Entropy of the five-colouring problem on the deltoidal trihexagonal lattice

The infinite deltoidal trihexagonal lattice has sites A to F in each cell (x,y). The bonds are A–B, A–C, A–F(0,−1), B–D(−1,0), B–E, B–E(0,−1), C–D, C–E, C–E(1,−1), D–F, E–F, E–F(−1,0) and their translates, where a bare letter means cell 0. Each site has one of the colours a, b, c, d, e, and δᵢⱼ is 1 for equal colours and 0 otherwise. The Boltzmann weight has a factor (1 − δᵢⱼ) for each bond. Z sums these weights on a box of N sites with free boundaries. Bound p = lim (ln Z)/N, the entropy per site.

Bounds are rounded outwards (lower ones down, upper ones up). Gaps and percentages come from the printed numbers.

Give the states a, b, c, d, e independent probabilities (1/2, 1/2, 0, 0, 0) on A, D and E; (0, 0, 1/3, 1/3, 1/3) on B, C and F, which breaks no exclusion. No state has an entropy above p, so p ≥ 0.8958.

Order the sites by y, then x, then letter, and write the weight as a product of one factor W per site, which depends on that site and on a few earlier ones, its shield. Summing over the last site turns its W into a number R(shield), and so on backwards, so each site multiplies Z by between min R and max R. Moving a positive factor from some sites in one W to their translates in another leaves p unchanged, and can make R more even. Each site is numbered 0, and its shield 1, 2, … is the first k of its list, but always includes those before the semicolon, with which it interacts.
A: F(0,−1); E(1,−1), D(−1,0), E(0,−1), F(−1,0), F(1,−1), E(2,−1)
B: A, D(−1,0), E(0,−1); F(−1,0), E(1,−1), E(−1,0), E(2,−1)
C: A, E(1,−1); F(−1,0), B, F(1,−1), E(2,−1), E(−1,0)
D: C; E(1,−1), F(−1,0), B, F(1,−1), E(2,−1), E(3,−1)
E: C, B, F(−1,0); D, E(−1,0), E(2,−1), E(1,−1)
F: E, D; E(2,−1), E(1,−1), F(1,−1), E(3,−1), F(2,−1)
Shield states are listed up to permuting the colours. States that break an exclusion within the shield cannot occur, and are left out.

With nothing moved, only the sites that interact with site 0 matter.
A: W = (1 − δ₀₁), and R = 4 always.
B: W = (1 − δ₀₁)(1 − δ₀₂)(1 − δ₀₃), so R(aaa) = 4, R(aab) = R(aba) = R(abb) = 3, R(abc) = 2.
C: W = (1 − δ₀₁)(1 − δ₀₂), so R(aa) = 4, R(ab) = 3.
D: W = (1 − δ₀₁), and R = 4 always.
E: W = (1 − δ₀₁)(1 − δ₀₂)(1 − δ₀₃), so R(aaa) = 4, R(aab) = R(aba) = R(abb) = 3, R(abc) = 2.
F: W = (1 − δ₀₁)(1 − δ₀₂), so R(aa) = 4, R(ab) = 3.
Hence 4 × 2 × 3 × 4 × 2 × 3 ≤ e^(6p) ≤ 4 × 4 × 4 × 4 × 4 × 4, and 1.059 ≤ p ≤ 1.387.

At k = 2, move factors from 2,3 of B to 0,2 of D and 1,2 of C to 0,2 of A.
A: With the exclusion already obeyed on 1–2, W = (1 − δ₀₁) · (4/3)^δ₀₂, and R = 4/3 + 3 = 13/3 always.
B: W = (1 − δ₀₁)(1 − δ₀₂)(1 − δ₀₃) · (2/3)^δ₂₃, so R(aaa) = 4×2/3 = 8/3, R(aab) = R(aba) = 3, R(abb) = R(abc) = 3×2/3 = 2.
C: W = (1 − δ₀₁)(1 − δ₀₂) · (3/4)^δ₁₂, and R = 4×3/4 = 3 always.
D: With the exclusion already obeyed on 1–2, W = (1 − δ₀₁) · (3/2)^δ₀₂, and R = 3/2 + 3 = 9/2 always.
E: W = (1 − δ₀₁)(1 − δ₀₂)(1 − δ₀₃), so R(aaa) = 4, R(aab) = R(aba) = R(abb) = 3, R(abc) = 2.
F: W = (1 − δ₀₁)(1 − δ₀₂), so R(aa) = 4, R(ab) = 3.
Hence 13/3 × 2 × 3 × 9/2 × 2 × 3 ≤ e^(6p) ≤ 13/3 × 3 × 3 × 9/2 × 4 × 4, and 1.092 ≤ p ≤ 1.324.

At k = 4, move factors from 1,2 of B to 0,3 of A; 1,3 of B to 0,4 of A; 2,3 of B to 0,2 of D; 1,2 of C to 0,2 of A; 2,3 of E to 0,4 of B; 1,2 of E to 0,4 of C; 1,3 of E to 0,3 of C and 1,2 of F to 0,4 of E.
A: With the exclusion already obeyed on 1–2 and 1–4, W = (1 − δ₀₁) · (5/4)^(δ₀₃ + δ₀₄) · (4/3)^δ₀₂, so R(abab) = 5/3 + 3 = 14/3, R(abac) = 4/3 + 5/4 + 2 = 55/12, R(abbb) = 25/12 + 3 = 61/12, R(abbc) = R(abcb) = 5/3 + 5/4 + 2 = 59/12, R(abcc) = 4/3 + 25/16 + 2 = 235/48, R(abcd) = 4/3 + 2×5/4 + 1 = 29/6.
B: With the exclusion already obeyed on 2–4, W = (1 − δ₀₁)(1 − δ₀₂)(1 − δ₀₃) · (4/5)^(δ₁₂ + δ₁₃ + δ₂₃) · (7/6)^δ₀₄, so R(aaab) = 224/375 + 3×64/125 = 32/15, R(aabb) = R(abaa) = R(abba) = 3×4/5 = 12/5, R(aabc) = R(abac) = R(abbc) = 14/15 + 2×4/5 = 38/15, R(abca) = R(abcc) = 2, R(abcd) = 7/6 + 1 = 13/6.
C: With the exclusion already obeyed on 1–4, W = (1 − δ₀₁)(1 − δ₀₂) · (3/4)^δ₁₂ · (7/6)^(δ₀₃ + δ₀₄), so R(aaab) = 25/8, R(aabb) = 157/48, R(aabc) = 13/4, R(abab) = R(abbb) = 3, R(abac) = R(abbc) = R(abcb) = 19/6, R(abcc) = 49/36 + 2 = 121/36, R(abcd) = 10/3.
D: With the exclusion already obeyed on 1–2, W = (1 − δ₀₁) · (5/4)^δ₀₂, and R = 5/4 + 3 = 17/4 always.
E: With the exclusion already obeyed on 1–4, W = (1 − δ₀₁)(1 − δ₀₂)(1 − δ₀₃) · (6/7)^(δ₁₂ + δ₁₃ + δ₂₃) · (4/3)^δ₀₄, so R(aaab) = 288/343 + 3×216/343 = 936/343, R(aabb) = R(abab) = R(abbb) = 3×6/7 = 18/7, R(aabc) = R(abac) = R(abbc) = 8/7 + 2×6/7 = 20/7, R(abcb) = R(abcc) = 2, R(abcd) = 4/3 + 1 = 7/3.
F: W = (1 − δ₀₁)(1 − δ₀₂) · (3/4)^δ₁₂, and R = 4×3/4 = 3 always.
Hence 55/12 × 2 × 3 × 17/4 × 2 × 3 ≤ e^(6p) ≤ 61/12 × 38/15 × 121/36 × 17/4 × 20/7 × 3, and 1.092 ≤ p ≤ 1.228.

Next, arbitrary moved factors are optimized for each side separately, the lower one by a local search. The upper bound is then the Markov entropy decomposition, which replaces the entropy per site by that of a site given its shield. Gaps are relative to Δ ≈ 1.18, the midpoint of the best bounds.
k | shield states | p ≥ | p ≤ | gap/Δ | time
1 | 16 | 1.059 | 1.387 | 28% | 0.2 s
2 | 16 | 1.092 | 1.318 | 19% | 0.3 s
3 | 26 | 1.094 | 1.286 | 16% | 0.4 s
4 | 62 | 1.132 | 1.200 | 5.8% | 0.7 s
5 | 165 | 1.171 | 1.191 | 1.7% | 3 s
6 | 577 | 1.173 | 1.185 | 1.0% | 17 s
7 | 2,129 | 1.1773 | 1.1818 | 0.38% | 4 s

The Bethe approximation, 1.1632, lies 1.2% of Δ below the best lower bound. At k = 6, the upper bound is 1.387 with nothing moved, no better with one-site factors, 1.211 with pairs, 1.189 with triples and 1.185 with four-site factors, as with all factors.